Binary alloy on the pyrochlore lattice, with V₁, V₂, V₃′ and W

The infinite pyrochlore lattice has sites (0,0,0), (1,1,0), (1,0,1), (0,1,1), repeated with periods (2,2,0), (2,0,2) and (0,2,2), with metric R² = x² + y² + z². Each site has an occupation n = 0 or 1, and H = Σ V nᵢnⱼ + Σ W nᵢnⱼnₖ, counting each pair once, with couplings labelled by symmetry class. A solute atom has n = 1, and a host atom n = 0. W acts on every image of the triangle (−1,−1,0), (0,0,0), (1,0,1) (6 per site).

class | R² | example | pairs per site
1 | 2 | (0,0,0) to (1,1,0) | 3
2 | 6 | (0,0,0) to (2,−1,1) | 6
3′ | 8 | (0,0,0) to (2,2,0), a site at its midpoint | 3

Bound the least energy per site E₀ at each concentration θ from 0 to 1/2, for (V₁, V₂, V₃′, W) = (6, 1, 1, 1) and (2, 2, 1, −1).

With spatial averages θ = ⟨n⟩, P = ⟨nᵢnⱼ⟩ and T = ⟨nᵢnⱼnₖ⟩, the energy per site is E = 3V₁P₁ + 6V₂P₂ + 3V₃′P₃′ + 6WT. An inequality that holds in every state of a small cluster can be averaged over all the cluster's symmetry images. That makes it a linear constraint on these moments in any configuration, periodic or not. Below, a, b, c, … are the values on a cluster's sites, in order, and brackets give the classes of their pairs. Coexisting domains of two structures attain the chord between their points (θ, E). Kanamori's method proves a chord to be E₀ by writing E minus the chord as a sum of nonnegative terms.

For (6, 1, 1, 1), E = 18P₁ + 6P₂ + 3P₃′ + 6T. A search of periodic cells suggests these structures, with moments (θ, P₁, P₂, P₃′, T):
I: the pure host; (0, 0, 0, 0, 0); E = 0
II: solute atoms only at (1,1,−4), (3,1,−2), (1,3,−2), (0,0,0), (5,1,0), (3,3,0), (1,5,0), (3,−2,1), (5,3,2), (3,5,2), (3,0,3), (0,3,3), (−1,−1,4), (3,2,5), with periods (6,6,0), (6,0,6), (0,6,6) (108-site cell, space group C2/m); (7/54, 0, 0, 0, 0); E = 0
III: solute atoms only at (0,0,0), (3,3,0), (0,5,1), (0,3,3), (0,1,5), with periods (2,0,2), (2,6,−4), (−2,6,4) (36-site cell, space group P-1); (5/36, 0, 0, 1/108, 0); E = 1/36
IV: solute atoms only where 3x + z ≡ 0 mod 6 (12-site cell, space group C2/c); (1/6, 0, 0, 1/18, 0); E = 1/6
V: solute atoms only where x + y − z ≡ 2 mod 4 (4-site cell, space group R-3m); (1/4, 0, 0, 1/4, 0); E = 3/4
VI: solute atoms only where 3y + z ≡ 1, 3 mod 6 (12-site cell, space group C2/c); (1/3, 1/18, 1/18, 2/9, 0); E = 2
VII: solute atoms only at (0,0,−4), (0,2,−2), (1,3,−2), (0,0,0), (0,1,1), (1,2,3), (0,3,3), (1,0,5), with periods (2,2,0), (2,−2,0), (2,0,10) (20-site cell, space group C2); (2/5, 1/10, 1/10, 4/15, 0); E = 16/5
VIII: solute atoms only where x ≡ 0 mod 2 (4-site cell, space group Imma); (1/2, 1/6, 1/6, 1/2, 0); E = 11/2

Chord I–II is exact, as E = 18P₁ + 6P₂ + 3P₃′ + 6T ≥ 0.
On the 7-site cluster a (2,1,−1), b (1,2,−1), c (0,0,0), d (1,1,0), e (2,2,0), f (1,0,1), g (0,1,1) [ab, ad, ae, bd, be, cd, cf, cg, de, df, dg, fg in class 1; ac, af, bc, bg, ef, eg in 2; ag, bf, ce in 3′], the integer N = a+b+c+d+e+f+g has ⟨N⟩ = 7θ and ⟨N²⟩ = 7θ + 24P₁ + 12P₂ + 6P₃′, so (N−1)(N−2) ≥ 0 gives L₁ = 1 − 7θ + 12P₁ + 6P₂ + 3P₃′ ≥ 0.
Chord II–III is not proved: E − (3θ − 3/7) = (3/7)L₁ + (90/7)P₁ + (24/7)P₂ + (12/7)P₃′ + 6T ≥ 0 falls 5/126 short.
Chord III–IV is not proved: E − (5θ − 5/7) = (5/7)L₁ + (66/7)P₁ + (12/7)P₂ + (6/7)P₃′ + 6T ≥ 0 falls 1/21 short, at moments (1/7, 0, 0, 0, 0) for which no structure was found.
Chord IV–V is exact, as E − (7θ − 1) = L₁ + 6P₁ + 6T ≥ 0.
On the sites of L₁, N = a+b+c+2d+e+f+g has ⟨N⟩ = 8θ and ⟨N²⟩ = 10θ + 36P₁ + 12P₂ + 6P₃′, so (N−2)(N−3) ≥ 0 gives L₂ = 1 − 5θ + 6P₁ + 2P₂ + P₃′ ≥ 0.
Chord V–VI is exact, as E − (15θ − 3) = 3L₂ + 6T ≥ 0.
On the regular tetrahedron a (0,0,0), b (1,1,0), c (1,0,1), d (0,1,1) [all pairs in class 1], N = a+b+c+d has ⟨N⟩ = 4θ and ⟨N²⟩ = 4θ + 12P₁, so (N−1)(N−2) ≥ 0 gives L₃ = 1 − 4θ + 6P₁ ≥ 0.
On the sites of L₁, N = a+b+c+d+e+f+g has ⟨N⟩ = 7θ and ⟨N²⟩ = 7θ + 24P₁ + 12P₂ + 6P₃′, so (N−2)(N−3) ≥ 0 gives L₄ = 3 − 14θ + 12P₁ + 6P₂ + 3P₃′ ≥ 0.
Chord VI–VII is exact, as E − (18θ − 4) = L₃ + L₄ + 6T ≥ 0.
On the sites of L₁, N = a+b+c+2d+e+f+g has ⟨N⟩ = 8θ and ⟨N²⟩ = 10θ + 36P₁ + 12P₂ + 6P₃′, so (N−3)(N−4) ≥ 0 gives L₅ = 6 − 23θ + 18P₁ + 6P₂ + 3P₃′ ≥ 0.
Chord VII–VIII is exact, as E − (23θ − 6) = L₅ + 6T ≥ 0.

The formation energies E − 33θ are −77/18 (II), −41/9 (III), −16/3 (IV), −15/2 (V), −9 (VI), −10 (VII) and −11 (VIII). A linear program at fixed θ also bounds E₀, starting from the range that the one-site moment leaves each term alone (Fréchet's inequalities). The table gives its bound at the θ of II, III, IV, V, VI, VII and VIII as larger clusters are admitted, and the worst gap there, relative to the 2 by which VIII beats a random arrangement with the same θ, which has E = 15/2.

θ | 7/54 | 5/36 | 1/6 | 1/4 | 1/3 | 2/5 | 1/2 | gap
each term alone (Fréchet) | 0 | 0 | 0 | 0 | 0 | 0 | 0 | 275%
plus L on ≤ 4 sites | 0 | 0 | 0 | 0 | 1 | 9/5 | 3 | 125%
plus L on ≤ 7 sites | 0 | 0 | 1/6 | 3/4 | 2 | 16/5 | 11/2 | 1.4%

For (2, 2, 1, −1), E = 6P₁ + 12P₂ + 3P₃′ − 6T. The candidates are:
I: θ = 0, E = 0
II: θ = 7/54, E = 0
IX: solute atoms only at (1,2,−5), (2,−1,−3), (−1,2,−3), (0,0,0), (1,1,0), (−2,2,0), (−1,3,0), (0,−2,2), (−2,0,2), (3,1,2), (1,3,2), (0,1,5), (−1,2,5), (2,3,5), (1,4,5), (3,0,7), (1,0,9), (0,1,9), with periods (4,4,0), (4,−4,0), (4,0,12) (96-site cell, space group C2/m); (3/16, 1/36, 0, 0, 0); E = 1/6
X: solute atoms only at (1,0,−3), (0,1,−3), (0,0,0), (1,1,0), (−2,2,0), (−1,3,0), (0,−2,2), (−2,0,2), (3,1,2), (1,3,2), (1,0,5), (0,1,5), (−1,2,5), (2,3,5), with periods (4,4,0), (4,−4,0), (4,0,8) (64-site cell, space group Cm); (7/32, 1/24, 0, 1/48, 0); E = 5/16
XI: solute atoms only where z ≡ 0 mod 3 (12-site cell, space group I4₁/amd); (1/3, 1/9, 0, 1/9, 0); E = 1
XII: solute atoms only at (0,0,0), (5,1,0), (0,1,1), (4,1,1), (3,2,1), (2,3,1), (3,1,2), (0,2,2), (1,3,2), (3,0,3), (0,0,4), (1,0,5), with periods (4,−2,2), (2,4,−2), (−2,2,4) (28-site cell, space group R3); (3/7, 3/14, 3/28, 1/14, 3/28); E = 15/7
XIII: host atoms only where 3x − z ≡ 0, 1, 7, 8 mod 10 (20-site cell, space group I4₁/a); (3/5, 2/5, 4/15, 4/15, 4/15); E = 24/5

On (−1,−1,0), (0,0,0), (1,0,1) [ac in class 2; abc in T], L₆ = ⟨ac(1−b)⟩ = P₂ − T ≥ 0.
Chord I–II is exact, as E = 6L₆ + 6P₁ + 6P₂ + 3P₃′ ≥ 0.
Chord II–IX is not proved: E − ((72/25)θ − 72/175) = (72/175)L₁ + 6L₆ + (186/175)P₁ + (618/175)P₂ + (309/175)P₃′ ≥ 0 falls 4/105 short, at moments (1/7, 0, 0, 0, 0) for which no structure was found.
On the octahedron a (2,1,−1), b (1,2,−1), c (0,0,0), d (2,2,0), e (1,0,1), f (0,1,1) [ab, ad, bd, ce, cf, ef in 1; ac, ae, bc, bf, de, df in 2; af, be, cd in 3′], N = a+b+c+d+e+f has ⟨N⟩ = 6θ and ⟨N²⟩ = 6θ + 12P₁ + 12P₂ + 6P₃′, so (N−1)(N−2) ≥ 0 gives L₇ = 1 − 6θ + 6P₁ + 6P₂ + 3P₃′ ≥ 0.
Chord IX–X is not proved: E − ((14/3)θ − 11/15) = (4/15)L₁ + 6L₆ + (7/15)L₇ + (8/5)P₂ + (4/5)P₃′ ≥ 0 falls 1/40 short, at moments (1/5, 1/30, 0, 0, 0) for which no structure was found.
Chord X–XI is exact, as E − (6θ − 1) = 6L₆ + L₇ ≥ 0.
On the sites of L₇, N = a+b+c+d+e+f has ⟨N⟩ = 6θ and ⟨N²⟩ = 6θ + 12P₁ + 12P₂ + 6P₃′, so (N−2)(N−3) ≥ 0 gives L₈ = 1 − 4θ + 2P₁ + 2P₂ + P₃′ ≥ 0.
Chord XI–XII is exact, as E − (12θ − 3) = 6L₆ + 3L₈ ≥ 0.
On the sites of L₁, N = a+b+c−d+e+f+g has ⟨N⟩ = 5θ and ⟨N²⟩ = 7θ + 12P₂ + 6P₃′, so (N−2)(N−3) ≥ 0 gives L₉ = 1 − 3θ + 2P₂ + P₃′ ≥ 0.
On a (0,−1,−1), b (−1,0,−1), c (−1,−1,0), d (0,0,0), e (1,1,0), f (2,2,0), g (1,0,1), k (0,1,1), add these lines, whose means follow the arrows:
  −3f − 4(a + b + c) − 6(e + g + k) → −33θ
  3(ef + eg + ek + gk) + 2(ab + ac + bc) + de + dg + dk → 21P₁
  3(ae + ag + be + bk + cg + ck + fg + fk) → 24P₂
  ak + bg + ce → 3P₃′
  −2(ade + adg + bde + bdk + cdg + cdk) − 3(efg + efk) → −18T
Over 2⁸ states the least sum is −9, so L₁₀ = 3 − 11θ + 7P₁ + 8P₂ + P₃′ − 6T ≥ 0.
Chord XII–XIII is not proved: E − ((31/2)θ − 41/9) = (4/3)L₆ + (5/18)L₈ + (35/18)L₉ + (7/9)L₁₀ ≥ 0 falls 1/18 short.
The formation energies E − 15θ are −35/18 (II), −127/48 (IX), −95/32 (X), −4 (XI), −30/7 (XII) and −21/5 (XIII). At θ = 3/7 the linear program's bound, with Fréchet's inequalities always kept, drops from 15/7 to 13/7 without L₆ and 102/49 without L₈. No other single L matters there.

The searches whose results were kept took 3 s.